Do 4pσ and 5fσ cross in NeN¹⁶⁺?

An electron in ℝ³ has H = −½Δ − 10/r_A − 7/r_B in atomic units, with A and B fixed R apart. In ξ = (r_A+r_B)/R and η = (r_B−r_A)/R, the level 4pσ has axial angular momentum m = 0, 2 nodes in ξ and one node in η, and 5fσ has m = 0, one node in ξ and 3 nodes in η (the names are those of the united atom). Are their energies E(R) ever equal?

Bounds are rounded outwards (lower ones down, upper ones up). The column "apart by at least" and the percentage come from the printed bounds.

4pσ starts from charge 17's 4p as −289/32 − (2023/48)R². 3sσ and 4pσ never cross, so at large R they end at −50/9 (n = 3 on A) and −25/8 (n = 4 on A), 4pσ with parabolic numbers n₁ = 2, n₂ = 1. There it is about −25/8 − 7/R + 21/(5R²).
5fσ starts from charge 17's 5f as −289/50 − 1.028R². 2sσ, 3pσ, 4dσ and 5fσ never cross, so at large R they end at −25/2 (n = 2 on A), −49/8 (n = 2 on B), −50/9 (n = 3 on A) and −25/8 (n = 4 on A), 5fσ with parabolic numbers n₁ = 1, n₂ = 2. There it is about −25/8 − 7/R − 21/(5R²).
These series put 4pσ lower at small R and 5fσ lower at large R.

With E = −2p²/R², 2r_Ar_B(H−E) is the sum of X = −∂(ξ²−1)∂ + p²(ξ²−1) − 17Rξ on ξ > 1 and Y = −∂(1−η²)∂ + p²(1−η²) − 3Rη on |η| < 1. 4pσ pairs X's third eigenvalue α with Y's second β, and 5fσ the second with the fourth. As α + β grows with p and vanishes at the level, a level is above a trial energy exactly when its α + β > 0 there. On Laguerre and Legendre series, X and Y are diagonal plus a sum of squares. Dropping the squares beyond a cut gives exact floors under α and β, and zeroing the coefficients beyond it gives ceilings.
At R = 1 and p = 1.95, 4pσ has α ≤ −4.9 and β ≤ 4.7, so α + β ≤ −0.2; 5fσ has α ≥ −13.4 and β ≥ 13.9, so α + β ≥ 0.5. So 4pσ < −2(1.95/1)² < 5fσ.
At R = 1.5 and p = 2.8, 4pσ has α ≥ −6.4 and β ≥ 7.5, so α + β ≥ 1.1; 5fσ has α ≤ −17.8 and β ≤ 16.3, so α + β ≤ −1.5. So 5fσ < −2(2.8/1.5)² < 4pσ.
Hence they cross between 1 and 1.5. At 1.5, cuts at N Laguerre and L Legendre terms give:
N | L | 5fσ | 4pσ | apart by at least | time
4 | 5 | [−8.25, −7.40] | [−6.74, −6.69] | 0.66 | 6 ms
4 | 7 | [−7.547, −7.525] | [−6.705, −6.693] | 0.82 | 6 ms

Bisecting [1, 1.5], with cuts that enclose each level to 1/30 of their difference before rounding:
R | 4pσ | 5fσ | lower | N, L (each the larger of the two levels')
1.2 | [−7.28, −7.26] | [−7.50, −7.49] | 5fσ | 4, 8
1.1 | [−7.495, −7.494] | [−7.409, −7.407] | 4pσ | 5, 8
1.15 | [−7.382, −7.381] | [−7.457, −7.456] | 5fσ | 5, 8
1.12 | [−7.449, −7.448] | [−7.430, −7.428] | 4pσ | 5, 8
1.14 | [−7.404, −7.403] | [−7.449, −7.447] | 5fσ | 5, 8
1.13 | [−7.427, −7.425] | [−7.439, −7.438] | 5fσ | 5, 8
1.125 | [−7.4372, −7.4370] | [−7.4340, −7.4338] | 4pσ | 5, 8
1.128 | [−7.4304, −7.4303] | [−7.4369, −7.4367] | 5fσ | 5, 8
A crossing lies in [1.125, 1.128], a range of 0.27%. The product RE falls as R grows, by the virial theorem, so the energy there is between 1.128×(−7.4304)/1.125 ≥ −7.451 and 1.125×(−7.4371)/1.128 ≤ −7.417, using long cuts for 4pσ's floor at 1.128 and its ceiling at 1.125.

There, uncertified, 4pσ has kinetic energy 4.89, ⟨ξ⟩ = 2.07 and ⟨η⟩ = −0.43 in its eigenfunctions of X and Y, and 5fσ has 8.51, 1.77 and −0.07, so the slopes differ by 3.62/1.13 ≈ 3.2. Both have m = 0, yet the non-crossing rule fails, because α is a further conserved quantity: about −5.31 for 4pσ and −14.5 for 5fσ.

Since RE falls, on a stretch [x, y] the difference 4pσ − 5fσ is at least (y × 4pσ's floor at y − x × 5fσ's ceiling at x)/y:
on [2.52, 3], (2.52×6.6 − 3×5.2)/3 ≥ 0.344;
on [2.16, 2.52], (2.16×7 − 2.52×5.5)/2.52 ≥ 0.500;
on [1.73, 2.16], (1.73×7.4 − 2.16×5.9)/2.16 ≥ 0.0268;
on [1.5, 1.73], (1.5×7.5 − 1.73×6.4)/1.73 ≥ 0.102.
That excludes a crossing from 1.5 to 3.